NH₃⁹⁺ as a chain with a short middle bond: a two-sided bound from Temple's inequality, with the next level bounded by Sturmians

An electron moves around these fixed nuclei, with positions (x, y, z) in bohr:
  1: charge 7 at (0, 0, −0.007)
  2: charge 1 at (0, 0, 0.461)
  3: charge 1 at (0, 0, 0.821)
  4: charge 1 at (0, 0, 1.289)
E is the ground-state energy. In atomic units, without the constant repulsion between the nuclei, H = −∇²/2 + V, where V is the sum over the nuclei of −(charge)/(distance from the nucleus). Write Δ for ∇².
A variational calculation with many Gaussians gives E ≈ −28.648 (computed). It guides the search, but the proof does not rely on it. The task is to bound E from both sides, without a basis set. Proved bounds are rounded outwards at each step, and the window comes from the printed bounds.

Let E₁ be the next level among states that are even in x and y, as the lowest one is. On these states (H − E)(H − E₁) ≥ 0, as no level lies between. For a trial state with mean ⟨H⟩ < E₁ and variance σ² = ⟨H²⟩ − ⟨H⟩², that gives
  ⟨H⟩ − σ²/(E₁ − ⟨H⟩) ≤ E ≤ ⟨H⟩ (Temple's inequality).
E₁ may be replaced by a proved lower bound that is still above ⟨H⟩, but not by a variational estimate, which is too high. So first bound E₁ from below.

Let T = (k² − ∇²)/2. By the Birman–Schwinger principle, H has as many levels below −k²/2 as −kT⁻¹V has eigenvalues above k. For one nucleus of charge Z, that operator's eigenvalues are Z/n, and its eigenfunctions are the Sturmians of shell n, which are hydrogen-like orbitals that all have the exponent k. Keep the shells n ≤ N on each nucleus, and raise its other eigenvalues to Z/(N + 1). In the inner product ⟨f|T|g⟩, that gives
  −kT⁻¹V ≤ C + F,
where the number C is the sum of Z/(N + 1) over the nuclei, and F is the sum of Z(1/n − 1/(N + 1)) times the projection on each shell that is kept. F has finite rank, so its eigenvalues are those of a small matrix of the Sturmians' overlaps. These are polynomials times exponentials, such as (1 + kR) exp(−kR) for two 1s Sturmians a distance R apart. If C plus F's second largest eigenvalue on these states is at most k, then E₁ ≥ −k²/2. Here are the smallest such k, rounded up, as shells are added:
  N | size of the matrix | C | k | F's two largest eigenvalues | −k²/2, rounded down
  1 | 4 | 5.000 | 5.73 | 3.539, 0.723 | −16.5
  2 | 12 | 3.333 | 5.06 | 4.833, 1.721 | −12.9
One more step, not shown, raises the bound by less than 5% of its distance from the computed E, so it is not kept. At k = 5.06, the condition was verified in interval arithmetic, which proves E₁ ≥ −12.9.

Terms that are alike share a coefficient, and are written as sums:
  Σ is over all the nuclei
  Σ_A is over nucleus 1
  Σ_B is over nucleus 2
  Σ_C is over nucleus 3
  Σ_D is over nucleus 4
  Σ_K is over the pair (2, 3), 0.36 apart
  Σ_L is over the pair (1, 2), 0.47 apart
  Σ_M is over the pair (3, 4), 0.47 apart
Inside a sum, a is the electron's distance from the first nucleus and b from the second. So |∇a| = 1 and Δa = 2/a, and c = ∇a·∇b is the cosine of the angle between the directions to the two nuclei. Also r² = x² + y² + z².

Now take ψ = P, with P a combination of Slater-like functions, so that Hψ = VP − ΔP/2. The variance is the mean square of Hψ/ψ − ⟨H⟩, the deviation of the local energy. The tables of regions show where that is large, but do not steer the search. Each round scans a fixed list of functions, with exponents and constants sized from the variational calculation, skipping any that are nearly combinations of those in use. Of the candidates that do not raise ⟨H⟩ too far, it keeps the one that gives the least σ². The others shown are sampled afterwards, favouring a low σ² or ⟨H⟩ but leaving out near-ties with the one kept. These rounds are only computed, and the last state is then treated rigorously.

Using the computed E, draw an exponent at random near 0.9√(−2E), and round it. Start with equal orbitals on all the nuclei, P = Σ(exp(−6.8a)).
Then ⟨H⟩ ≈ −10.67 and σ² ≈ 860. As ⟨H⟩ is above −12.9, this gives no lower bound yet.

Round 1. The variance comes from these regions:
  region | probability | share of σ² | mean deviation there
  within 0.1 of nucleus 1 | 3% | 2% | −26
  within 0.1 of nucleus 2 | 4% | 24% | 49
  within 0.1 of nucleus 3 | 3% | 27% | 50
  within 0.1 of nucleus 4 | 3% | 30% | 70
  in between | 65% | 13% | −4
  over 0.3 from every nucleus | 22% | 4% | −12
Some of the candidates have these Laplacians:
  f = Σ_L(exp(−6.8a)/(0.2 + b)), Δf = Σ_L((−13.6/(a(0.2 + b)) + 46.24/(0.2 + b) − 2/(b(0.2 + b)²) + 13.6c/(0.2 + b)² + 2/(0.2 + b)³) exp(−6.8a)).
  f = Σ_M(exp(−6.8b)/(0.2 + a)), Δf = Σ_M((−13.6/(b(0.2 + a)) + 46.24/(0.2 + a) − 2/(a(0.2 + a)²) + 13.6c/(0.2 + a)² + 2/(0.2 + a)³) exp(−6.8b)).
  f = Σ_K(ab exp(−3.4a − 3.4b)), Δf = Σ_K((2a/b + 2b/a − 6.8a(2 + c) − 6.8b(2 + c) + 2c + 23.12ab(1 + c)) exp(−3.4a − 3.4b)).
  f = Σ_A(exp(−6.8a)/(0.5 + a)), Δf = Σ_A((−13.6/(a(0.5 + a)) + 46.24/(0.5 + a) − 2/(a(0.5 + a)²) + 13.6/(0.5 + a)² + 2/(0.5 + a)³) exp(−6.8a)).
  f = Σ_B(a exp(−10a)), Δf = Σ_B((2/a − 40 + 100a) exp(−10a)).
  f = Σ_L(exp(−6.8a − 3.4b)), Δf = Σ_L((−13.6/a − 6.8/b + 11.56(5 + 4c)) exp(−6.8a − 3.4b)).
  f = Σ_B(exp(−20a)), Δf = Σ_B((400 − 40/a) exp(−20a)).
With the coefficients that minimize σ² for each of the 90 candidates, the results include:
  function | its coefficient | ⟨H⟩ | σ²
  Σ_L(exp(−6.8a)/(0.2 + b)) | −76 | −27.75 | 53.8
  Σ_M(exp(−6.8b)/(0.2 + a)) | −0.49 | −13.96 | 754
  Σ_K(ab exp(−3.4a − 3.4b)) | 72 | −13.78 | 82.8
  Σ_A(exp(−6.8a)/(0.5 + a)) | 15 | −27.79 | 173
  Σ_B(a exp(−10a)) | 12 | −11.72 | 482
  Σ_L(exp(−6.8a − 3.4b)) | 180 | −24.02 | 207
  Σ_B(exp(−20a)) | −0.39 | −11.15 | 696
Keep Σ_L(exp(−6.8a)/(0.2 + b)). Rounded, P = Σ(exp(−6.8a)) − 80 Σ_L(exp(−6.8a)/(0.2 + b)).
Then ⟨H⟩ ≈ −27.7 and σ² ≈ 54. Temple's correction is about 54/15 ≈ 3.6.

Round 2. The variance comes from these regions:
  region | probability | share of σ² | mean deviation there
  within 0.1 of nucleus 1 | 16% | 13% | −2
  within 0.1 of nucleus 2 | under 0.5% | 23% | 35
  over 0.3 from every nucleus | 15% | 4% | −3.6
  elsewhere | 69% | 60% | 1
Some of the candidates have these Laplacians:
  f = Σ_M(ab exp(−5a − 5b)), Δf = Σ_M((2a/b + 2b/a − 10a(2 + c) − 10b(2 + c) + 2c + 50ab(1 + c)) exp(−5a − 5b)).
  f = Σ_D(a exp(−10a)), Δf = Σ_D((2/a − 40 + 100a) exp(−10a)).
  f = Σ_M((a + b)² exp(−3.4a − 3.4b)), Δf = Σ_M((4(a + b)/a − 6.8(a + b)²/a + 4(a + b)/b − 6.8(a + b)²/b + 4(1 + c) − 27.2(1 + c)(a + b) + 23.12(1 + c)(a + b)²) exp(−3.4a − 3.4b)).
  f = Σ_L(exp(−3.4a − 3.4b)/(a + b)), Δf = Σ_L((−6.8/(a(a + b)) − 6.8/(b(a + b)) + 23.12(1 + c)/(a + b) − 2/(a(a + b)²) − 2/(b(a + b)²) + 13.6(1 + c)/(a + b)² + 4(1 + c)/(a + b)³) exp(−3.4a − 3.4b)).
  f = z exp(−10√(0.1 + r²)), Δf = (100r²z/(0.1 + r²) + 10r²z/((0.1 + r²)√(0.1 + r²)) − 50z/√(0.1 + r²)) exp(−10√(0.1 + r²)).
With the coefficients that minimize σ² for each of the 89 candidates, the results include:
  function | its coefficient | ⟨H⟩ | σ²
  Σ_M(ab exp(−5a − 5b)) | no gain (meaning under about 1%)
  Σ_L(exp(−6.8a − 3.4b)) | 270 | −28.59 | 11.3
  Σ_D(a exp(−10a)) | no gain
  Σ_M((a + b)² exp(−3.4a − 3.4b)) | −11 | −27.75 | 53.2
  Σ_L(exp(−3.4a − 3.4b)/(a + b)) | −26 | −28.38 | 15.5
  z exp(−10√(0.1 + r²)) | 860 | −28.28 | 39.6
Keep Σ_L(exp(−6.8a − 3.4b)). Rounded, P = Σ(exp(−6.8a)) − 90 Σ_L(exp(−6.8a)/(0.2 + b)) + 270 Σ_L(exp(−6.8a − 3.4b)).
Then ⟨H⟩ ≈ −28.60 and σ² ≈ 11. Temple's correction is about 11/16 ≈ 0.69.

Round 3. The variance comes from these regions:
  region | probability | share of σ² | mean deviation there
  within 0.1 of nucleus 1 | 16% | 12% | −1.6
  within 0.1 of nucleus 2 | under 0.5% | 69% | 33
  within 0.1 of nucleus 3 | under 0.5% | 3% | 130
  within 0.1 of nucleus 4 | under 0.5% | 3% | 90
  in between | 65% | 12% | 0.2
  over 0.3 from every nucleus | 19% | 1% | 0.5
Some of the candidates have these Laplacians:
  f = Σ_M(exp(−10a − 10b)), Δf = Σ_M((−20/a − 20/b + 200 + 200c) exp(−10a − 10b)).
  f = Σ_K(exp(−6.8b)/(0.5 + a)), Δf = Σ_K((−13.6/(b(0.5 + a)) + 46.24/(0.5 + a) − 2/(a(0.5 + a)²) + 13.6c/(0.5 + a)² + 2/(0.5 + a)³) exp(−6.8b)).
  f = Σ_K((a² − b²) exp(−10a)), Δf = Σ_K((−60a + 20b²/a + 100a² − 100b² + 40bc) exp(−10a)).
With the coefficients that minimize σ² for each of the 88 candidates, the results include:
  function | its coefficient | ⟨H⟩ | σ²
  Σ_M(exp(−10a − 10b)) | −44 | −28.581 | 10.7
  Σ_B(a exp(−10a)) | −58 | −28.600 | 5.16
  Σ_K(exp(−6.8b)/(0.5 + a)) | −0.92 | −28.592 | 10.4
  Σ_B(exp(−20a)) | 570 | −28.626 | 3.46
  Σ_K((a² − b²) exp(−10a)) | 220 | −28.622 | 2.85
Keep Σ_K((a² − b²) exp(−10a)). Rounded, P = Σ(exp(−6.8a)) + 600 Σ_L(exp(−6.8a)/(0.2 + b)) − 1700 Σ_L(exp(−6.8a − 3.4b)) + 220 Σ_K((a² − b²) exp(−10a)).
Then ⟨H⟩ ≈ −28.62 and σ² ≈ 2.9. Temple's correction is about 2.9/16 ≈ 0.18.

Round 4. The variance comes from these regions:
  region | probability | share of σ² | mean deviation there
  within 0.1 of nucleus 1 | 16% | 43% | −1.3
  within 0.1 of nucleus 2 | under 0.5% | 17% | −10
  over 0.3 from every nucleus | 19% | 3% | 0.3
  elsewhere | 65% | 37% | 0.3
Some of the candidates have these Laplacians:
  f = Σ_M(exp(−3.4a − 3.4b)/(a + b)), Δf = Σ_M((−6.8/(a(a + b)) − 6.8/(b(a + b)) + 23.12(1 + c)/(a + b) − 2/(a(a + b)²) − 2/(b(a + b)²) + 13.6(1 + c)/(a + b)² + 4(1 + c)/(a + b)³) exp(−3.4a − 3.4b)).
  f = Σ_L((a² − b²) exp(−10a)), Δf = Σ_L((−60a + 20b²/a + 100a² − 100b² + 40bc) exp(−10a)).
  f = Σ_L((a² − b²) exp(−20a)), Δf = Σ_L((−120a + 40b²/a + 400a² − 400b² + 80bc) exp(−20a)).
With the coefficients that minimize σ² for each of the 87 candidates, the results include:
  function | its coefficient | ⟨H⟩ | σ²
  Σ_M(exp(−3.4a − 3.4b)/(a + b)) | no gain
  Σ_M(exp(−6.8b)/(0.2 + a)) | no gain
  Σ_L((a² − b²) exp(−10a)) | −140 | −28.631 | 1.26
  Σ_L((a² − b²) exp(−20a)) | −45 | −28.627 | 1.68
  Σ_B(a exp(−10a)) | 510 | −28.635 | 2.09
  Σ_M(ab exp(−5a − 5b)) | no gain
Keep Σ_L((a² − b²) exp(−10a)). Rounded, P = Σ(exp(−6.8a)) + 520 Σ_L(exp(−6.8a)/(0.2 + b)) − 1400 Σ_L(exp(−6.8a − 3.4b)) + 200 Σ_K((a² − b²) exp(−10a)) − 140 Σ_L((a² − b²) exp(−10a)).
Then ⟨H⟩ ≈ −28.632 and σ² ≈ 1.3. Temple's correction is about 1.3/16 ≈ 0.081.

Round 5. The variance comes from these regions:
  region | probability | share of σ² | mean deviation there
  within 0.1 of nucleus 1 | 17% | 1% | 0.06
  within 0.1 of nucleus 2 | under 0.5% | 31% | −8
  within 0.1 of nucleus 4 | under 0.5% | 1% | 70
  over 0.3 from every nucleus | 18% | 4% | −0.1
  elsewhere | 65% | 63% | within ±0.05
Some of the candidates have these Laplacians:
  f = Σ_C(a² exp(−6.8a)), Δf = Σ_C((6 − 40.8a + 46.24a²) exp(−6.8a)).
  f = Σ_L(exp(−10a − 10b)), Δf = Σ_L((−20/a − 20/b + 200 + 200c) exp(−10a − 10b)).
  f = Σ_L((b − a) exp(−6.8b)), Δf = Σ_L((−2/a + 2/b − 13.6(b − a)/b + 13.6(c − 1) + 46.24(b − a)) exp(−6.8b)).
  f = Σ_L(exp(−3.4a − 3.4b)), Δf = Σ_L((−6.8/a − 6.8/b + 23.12(1 + c)) exp(−3.4a − 3.4b)).
  f = Σ_M((a² − b²) exp(−10a)), Δf = Σ_M((−60a + 20b²/a + 100a² − 100b² + 40bc) exp(−10a)).
With the coefficients that minimize σ² for each of the 86 candidates, the results include:
  function | its coefficient | ⟨H⟩ | σ²
  Σ_C(a² exp(−6.8a)) | 29 | −28.632 | 1.24
  Σ_L(exp(−10a − 10b)) | −1900 | −28.640 | 0.513
  Σ_B(a exp(−10a)) | 250 | −28.643 | 0.691
  Σ_L((b − a) exp(−6.8b)) | no gain
  Σ_L(exp(−3.4a − 3.4b)) | 100 | −28.642 | 0.920
  Σ_M((a² − b²) exp(−10a)) | 3.3 | −28.631 | 1.24
  Σ_M(exp(−3.4a − 3.4b)/(a + b)) | −1.5 | −28.632 | 1.23
Keep Σ_L(exp(−10a − 10b)). Rounded, P = Σ(exp(−6.8a)) + 790 Σ_L(exp(−6.8a)/(0.2 + b)) − 1800 Σ_L(exp(−6.8a − 3.4b)) + 210 Σ_K((a² − b²) exp(−10a)) − 300 Σ_L((a² − b²) exp(−10a)) − 2000 Σ_L(exp(−10a − 10b)).
Then ⟨H⟩ ≈ −28.640 and σ² ≈ 0.52. Temple's correction is about 0.52/16 ≈ 0.033.
In one more round, the best candidate needs very large coefficients, so stop here.

For the last state kept, integration with interval arithmetic on boxes, with separate bounds at the nuclei and far away, gives −28.6418 ≤ ⟨H⟩ ≤ −28.6386 and σ² ≤ 0.520. Temple's correction is at most 0.520/15.7 ≤ 0.0332, which proves −28.6750 ≤ E ≤ −28.6386, a window of 0.036.